Spin-3/2 Ising model on the honeycomb lattice, with J₁, J₂, J₃ and D

The infinite honeycomb lattice consists of the integer points (x, y) with x − y not divisible by 3, with metric R² = x² + xy + y². Each site has a doubled spin S = ±1 or ±3, and H = Σ J SᵢSⱼ + Σ D Sᵢ², counting each pair once, with couplings labelled by symmetry class.

class | R² | example | pairs per site
1 | 1 | (1,0) to (0,1) | 3/2
2 | 3 | (2,0) to (0,1) | 3
3 | 4 | (−1,0) to (1,0) | 3/2

Bound the ground-state energy per site, E₀, for (J₁, J₂, J₃, D) = (3, 1, −1, 2), (−12, 6, −4, 15), (−4, 2, −3, 5), (3, 2, 2, 7), (6, 2, 1, 4), (−12, 4, −2, 7) and (5, 2, 1, 4).

With spatial averages Q = ⟨S²⟩ and C = ⟨SᵢSⱼ⟩, the energy per site is E = (3/2)J₁C₁ + 3J₂C₂ + (3/2)J₃C₃ + DQ. An inequality that holds in every state of a small cluster can be averaged over all the cluster's symmetry images. That makes it a linear constraint on these moments in any configuration, periodic or not. Below, a, b, c, … are the values on a cluster's sites, in order, and brackets give the classes of their pairs. Each step adds a constraint that the last optimum violates, and minimizes E again. The steps were picked from a wider search, with the final certificate known.

For (3, 1, −1, 2), E = 2Q + (9/2)C₁ + 3C₂ − (3/2)C₃. Term by term, E ≥ −79 at the moments (Q, C₁, C₂, C₃) = (1, −9, −9, 9).
On the pair a (2,0), b (0,1) [in class 2], ⟨(a+b)²⟩ = 2Q + 2C₂, so L₁ = Q + C₂ ≥ 0. It was −8 at the last optimum; now linear programming gives E ≥ −63 at (9, −9, −9, 9).
On the triangle a (1,0), b (2,0), c (0,1) [ab, ac in class 1; bc in 2], ⟨(a+b+c)²⟩ = 3Q + 4C₁ + 2C₂ ≥ 1, as the sum is odd, so L₂ = −1 + 3Q + 4C₁ + 2C₂ ≥ 0. It was −28; now E ≥ −63/2 at (9, −2, −9, 9).
On (2,0), (0,1), (1,2) [all pairs in class 2], (a+b+c)² ≥ 1 gives L₃ = −1 + 3Q + 6C₂ ≥ 0. It was −28; now E ≥ −28 at (9, −13/3, −13/3, 9).
On the sites of L₂, ab + ac + bc ≥ −9 in all 4³ states, so L₄ = 9 + 2C₁ + C₂ ≥ 0. It was −4; now E ≥ −70/3 at (19/3, −3, −3, 9).
On (−1,0), (1,0) [in class 3], ⟨(a−b)²⟩ = 2Q − 2C₃, so L₅ = Q − C₃ ≥ 0. It was −8/3; now E ≥ −58/3 at (19/3, −3, −3, 19/3).
On the centred triangle a (1,−1), b (1,0), c (2,0), d (0,1) [ab, bc, bd in 1; ac, ad, cd in 2], ⟨(a+b+c+d)²⟩ = 4Q + 6C₁ + 6C₂, so L₆ = 2Q + 3C₁ + 3C₂ ≥ 0. It was −16/3; now E ≥ −18 at (9, −3, −3, 9).
The certificate is E + 18 = (3/2)L₄ + L₅ + (1/2)L₆ + (1/2)(9 − C₃), in which no term is negative. From above, a search of periodic cells suggests S = −3 where x + y ≡ 0 mod 2; otherwise S = +3 (4-site cell). Per cell SᵢSⱼ sums to −18 over 6, −36 over 12 and 54 over 6 pairs, which matches the optimum, so E₀ = −18.
Relative to the ordering energy (a uniformly random configuration’s energy minus this one’s), 10 + 18 = 28, the gap went 218%, 161%, 48%, 36%, 19%, 4.8%, 0, and dropping one constraint reopens it to 21% (L₄), 9.5% (L₅) or 4.8% (L₆). For general couplings the multipliers are (3J₁ − 6J₂)/2 on L₄, J₁ − 4J₂ + D on L₅, (4J₂ − J₁)/2 on L₆ and (8J₂ − 2J₁ − 3J₃ − 2D)/2 on (9 − C₃). Varying J₂ alone, the proof holds for 7/8 ≤ J₂ ≤ 5/4.

For (−12, 6, −4, 15), E = 15Q − 18C₁ + 18C₂ − 6C₃. With L₁ to L₆, E ≥ −159 at (1, 9, −1/3, 1).
On (1,0), (0,1) [in class 1], ⟨(b−a)²⟩ = 2Q − 2C₁, so L₇ = Q − C₁ ≥ 0. It was −8, but (9, 9, −13/3, 9) still reaches −159.
On the sites of L₂, (b+c−a)² ≥ 1 gives L₈ = −1 + 3Q − 4C₁ + 2C₂ ≥ 0. It was −56/3; now E ≥ −75 at (9, 13/3, −13/3, 9).
On (−1,0), (1,0), (0,1) [bc in 1; ac in 2; ab in 3], (a−b+c)² ≥ 1 gives L₉ = −1 + 3Q − 2C₁ + 2C₂ − 2C₃ ≥ 0. It was −28/3; now E ≥ −47 at (9, 13/3, −13/3, 13/3).
On the sites of L₂, −ab − ac + bc ≥ −9 in all 4³ states, so L₁₀ = 9 − 2C₁ + C₂ ≥ 0. It was −4; now E ≥ −31 at (19/3, 3, −3, 3).
On a (1,0), b (2,0), c (0,1), d (2,1), e (0,2) [ab, ac, bd, ce in 1; ad, ae, bc, de in 2; be, cd in 3], ⟨(a−b−c+d+e)²⟩ = 5Q − 8C₁ + 8C₂ − 4C₃ ≥ 1, so L₁₁ = −1 + 5Q − 8C₁ + 8C₂ − 4C₃ ≥ 0. It was −88/3; now E ≥ 5 at (1, 1/3, −1/3, −1/3).
The certificate is E − 5 = (1/2)L₃ + (3/2)L₈ + (3/2)L₁₁ + (3/2)(−1 + Q). Take S = −1 where y ≡ 0, 1 mod 4; otherwise S = +1 (8-site cell). Per cell SᵢSⱼ sums to 4 over 12, −8 over 24 and −4 over 12 pairs, which matches the optimum, so E₀ = 5.
Relative to the ordering energy, 75 − 5 = 70, the gap went 234%, 234%, 114%, 74%, 51%, 0, and dropping one constraint reopens it to 1.9% (L₃), 11% (L₈) or 51% (L₁₁). The simpler choice of S = −1 where x − y ≡ 1, 2 mod 6; otherwise S = +1 (4-site cell) has moments (1, 1/3, −1/3, −1), so the certificate's nonzero term is L₁₁ = 8/3, and it lies (3/2)·(8/3) = 4 above the lower bound.

For (−4, 2, −3, 5), E = 5Q − 6C₁ + 6C₂ − (9/2)C₃. With L₁ to L₁₁, E ≥ −3/2 at (9, 8, 7, 9).
On the rectangle a (0,−1), b (−1,0), c (1,0), d (0,1) [ab, cd in 1; ac, bd in 2; ad, bc in 3], ⟨(b+d−a−c)²⟩ = 4Q − 4C₁ + 4C₂ − 4C₃, so L₁₂ = Q − C₁ + C₂ − C₃ ≥ 0. It was −1; now E ≥ 1/2 at (1, 1, 1, 1).
The certificate is E − 1/2 = (1/2)L₅ + (1/2)L₁₁ + 2L₁₂. Take S = −1 where x + y ≡ 0 mod 2; otherwise S = +1 (4-site cell). Per cell SᵢSⱼ sums to −2 over 6, −4 over 12 and 6 over 6 pairs, and the moments are (1, −1/3, −1/3, 1), so E₀ = 1/2.
Relative to the ordering energy, 25 − 1/2 = 49/2, the gap went 8.2%, 0, and dropping one constraint reopens it to 26% (L₁₁) or 8.2% (L₁₂). Dropping just L₅ costs nothing. The simpler choice of S = −3 everywhere has moments (9, 9, 9, 9), so the certificate's nonzero term is L₁₁ = 8, and it lies (1/2)·8 = 4 above the lower bound.

For (3, 2, 2, 7), E = 7Q + (9/2)C₁ + 6C₂ + 3C₃. With L₁ to L₁₂, E ≥ −47/2 at (1, −1/3, −1/3, −9).
On the sites of L₅, ⟨(a+b)²⟩ = 2Q + 2C₃, so L₁₃ = Q + C₃ ≥ 0. It was −8; now E ≥ 1/2 at (1, −1/3, −1/3, −1).
On the sites of L₉, (a+b+c)² ≥ 1 gives L₁₄ = −1 + 3Q + 2C₁ + 2C₂ + 2C₃ ≥ 0. It was −4/3; now E ≥ 5/2 at (1, −1/3, −1/3, −1/3).
On the sites of L₁₁, ⟨(a+b+c+d+e)²⟩ = 5Q + 8C₁ + 8C₂ + 4C₃ ≥ 1, so L₁₅ = −1 + 5Q + 8C₁ + 8C₂ + 4C₃ ≥ 0. It was −8/3; now E ≥ 7/2 at (1, 1/3, −1/3, −1).
The certificate is E − 7/2 = (1/4)L₃ + (3/4)L₁₃ + (9/16)L₁₅ + (43/16)(−1 + Q). Take S = −1 where x − y ≡ 1, 2 mod 6; otherwise S = +1 (4-site cell). Per cell SᵢSⱼ sums to 2 over 6, −4 over 12 and −6 over 6 pairs, which matches the optimum, so E₀ = 7/2.
Relative to the ordering energy, 35 − 7/2 = 63/2, the gap went 86%, 9.5%, 3.2%, 0, and dropping one constraint reopens it to 3.2% (L₁₅). Dropping just L₃ or L₁₃ costs nothing. As C₁ = 1/3 − (1/6)L₃ − (1/2)L₁₃ + (1/8)L₁₅ + (3/8)(−1 + Q), any configuration within ε of E₀ has 1/3 − (2/3)ε ≤ C₁ ≤ 1/3 + (2/9)ε.

For (6, 2, 1, 4), E = 4Q + 9C₁ + 6C₂ + (3/2)C₃. With L₁ to L₁₅, E ≥ −79/6 at (19/3, −25/3, 23/3, −19/3).
On the sites of L₆, ⟨(a+2b+c+d)²⟩ = 7Q + 12C₁ + 6C₂ ≥ 1, so L₁₆ = −1 + 7Q + 12C₁ + 6C₂ ≥ 0. It was −32/3; now E ≥ −139/14 at (55/7, −57/7, 51/7, −55/7).
On the sites of L₆, 3b² + 4ab + 2ac + 2ad + 4bc + 4bd + 2cd ≥ −27 in all 4⁴ states, so L₁₇ = 9 + Q + 4C₁ + 2C₂ ≥ 0. It was −8/7; now E ≥ −35/4 at (7, −29/4, 13/2, −7).
On the regular hexagon a (1,0), b (2,0), c (0,1), d (2,1), e (0,2), f (1,2) [ab, ac, bd, ce, df, ef in 1; ad, ae, bc, bf, cf, de in 2; af, be, cd in 3], ⟨(a+b+c+d+e+f)²⟩ = 6Q + 12C₁ + 12C₂ + 6C₃, so L₁₈ = Q + 2C₁ + 2C₂ + C₃ ≥ 0. It was −3/2; now E ≥ −13/2 at (7, −8, 8, −7).
The certificate is E + 13/2 = (1/4)L₁₆ + (3/4)L₁₇ + (3/2)L₁₈. Take S = −1 at (0,−1), (2,1), (4,3); S = +1 at (4,−1), (0,1), (2,3); S = −3 at (3,−1), (−1,0), (1,0), (3,1), (0,2), (4,2), (1,3), (−1,4), (2,4); otherwise S = +3, with periods (6,0), (0,6) (24-site 2√3×2√3 cell). Per cell SᵢSⱼ sums to −180 over 36, 144 over 72 and −36 over 36 pairs, and the moments are (7, −5, 2, −1), so E₀ = −13/2.
Relative to the ordering energy, 20 + 13/2 = 53/2, the gap went 25%, 13%, 8.5%, 0, and dropping one constraint reopens it to 7.5% (L₁₆), 3.2% (L₁₇) or 8.5% (L₁₈). The simpler choice of S = −1 at (0,1), (1,3); S = +1 at (1,0), (0,4); S = −3 at (1,−1), (−1,0), (2,1), (0,2); otherwise S = +3, with periods (3,−3), (3,3) (12-site cell) has moments (19/3, −37/9, 1, −1/9), so the certificate's nonzero term is L₁₇ = 8/9, and it lies (3/4)·(8/9) = 2/3 above the lower bound.

For (−12, 4, −2, 7), E = 7Q − 18C₁ + 12C₂ − 3C₃. With L₁ to L₁₈, E ≥ −98/3 at (19/3, 19/3, 11/3, 7/3).
On the sites of L₆, ⟨(a−2b+c+d)²⟩ = 7Q − 12C₁ + 6C₂ ≥ 1, so L₁₉ = −1 + 7Q − 12C₁ + 6C₂ ≥ 0. It was −32/3; now E ≥ −194/7 at (55/7, 51/7, 39/7, 43/7).
On the sites of L₆, 3b² − 4ab + 2ac + 2ad − 4bc − 4bd + 2cd ≥ −27 in all 4⁴ states, so L₂₀ = 9 + Q − 4C₁ + 2C₂ ≥ 0. It was −8/7; now E ≥ −49/2 at (7, 13/2, 5, 11/2).
On the sites of L₁₈, ⟨(a−b−c+d+e−f)²⟩ = 6Q − 12C₁ + 12C₂ − 6C₃, so L₂₁ = Q − 2C₁ + 2C₂ − C₃ ≥ 0. It was −3/2; now E ≥ −20 at (7, 7, 6, 5).
The certificate is E + 20 = (1/4)L₁₉ + (9/4)L₂₀ + 3L₂₁. Take S = +3 at (0,−1), (1,−1), (−1,0), (1,0), (−1,1), (0,1); S = −1 at (2,0), (4,0), (0,2), (4,2), (0,4), (2,4); otherwise S = −3, with periods (6,0), (0,6) (24-site 2√3×2√3 cell). Per cell SᵢSⱼ sums to 180 over 36, 144 over 72 and 36 over 36 pairs, and the moments are (7, 5, 2, 1), so E₀ = −20.
Relative to the ordering energy, 35 + 20 = 55, the gap went 23%, 14%, 8.2%, 0, and dropping one constraint reopens it to 3.6% (L₁₉), 4.7% (L₂₀) or 8.2% (L₂₁). The simpler choice of S = −3 everywhere has moments (9, 9, 9, 9), so the certificate's nonzero term is L₁₉ = 8, and it lies (1/4)·8 = 2 above the lower bound.

For (5, 2, 1, 4), E = 4Q + (15/2)C₁ + 6C₂ + (3/2)C₃. With L₁ to L₂₁, E ≥ −3/2 at (7, −10/3, −4/3, 7/3).
On the centred triangle a (1,−1), b (1,0), c (2,0), d (0,1), add these lines, whose means follow the arrows:
  5b² + 3(a² + c² + d²) → 14Q
  8(ab + bc + bd) → 24C₁
  6(ac + ad + cd) → 18C₂
Over 4⁴ states the least sum is 0, so L₂₂ = 7Q + 12C₁ + 9C₂ ≥ 0. It was −3; now E ≥ −3/4 at (7, −23/6, −1/3, 4/3).
On a cluster of 8 sites, optimized weights (not listed), checked on all 4⁸ states, give L₂₃ = 54 + 71Q + 142C₁ + 103C₂ + 14C₃ ≥ 0. It was −9; now E ≥ −12/19 at (115/19, −187/57, −1/3, 67/57).
The certificate is E + 12/19 = (3/38)L₁₆ + (25/19)L₁₈ + (13/76)L₂₂ + (1/76)L₂₃. Take S = −1 where 4x − y ≡ 2, 5 mod 15; S = +1 for 7, 10; S = −3 for 4, 11, 13; otherwise S = +3 (10-site cell). Per cell SᵢSⱼ sums to −47 over 15, −10 over 30 and 17 over 15 pairs, and the moments are (29/5, −47/15, −1/3, 17/15), so −12/19 ≤ E₀ ≤ −3/5. The gap, (1/76)·(12/5) = 3/95, comes from L₂₃ = 12/5. The search did not close it.
Relative to the ordering energy, 20 + 3/5 = 103/5, the gap went 4.4%, 0.73%, 0.15%, and dropping one constraint widens it to 2.4% (L₁₆), 6.4% (L₁₈), 1.7% (L₂₂) or 0.73% (L₂₃). The simpler choice of S = −3 where 4x − y ≡ 1, 2, 4, 11 mod 12; otherwise S = +3 (8-site cell) has moments (9, −3, −3, 3), so the certificate's nonzero term is L₁₆ = 8, and it lies (3/38)·8 = 12/19 above the lower bound.

The searches whose results were kept took 0.9 s.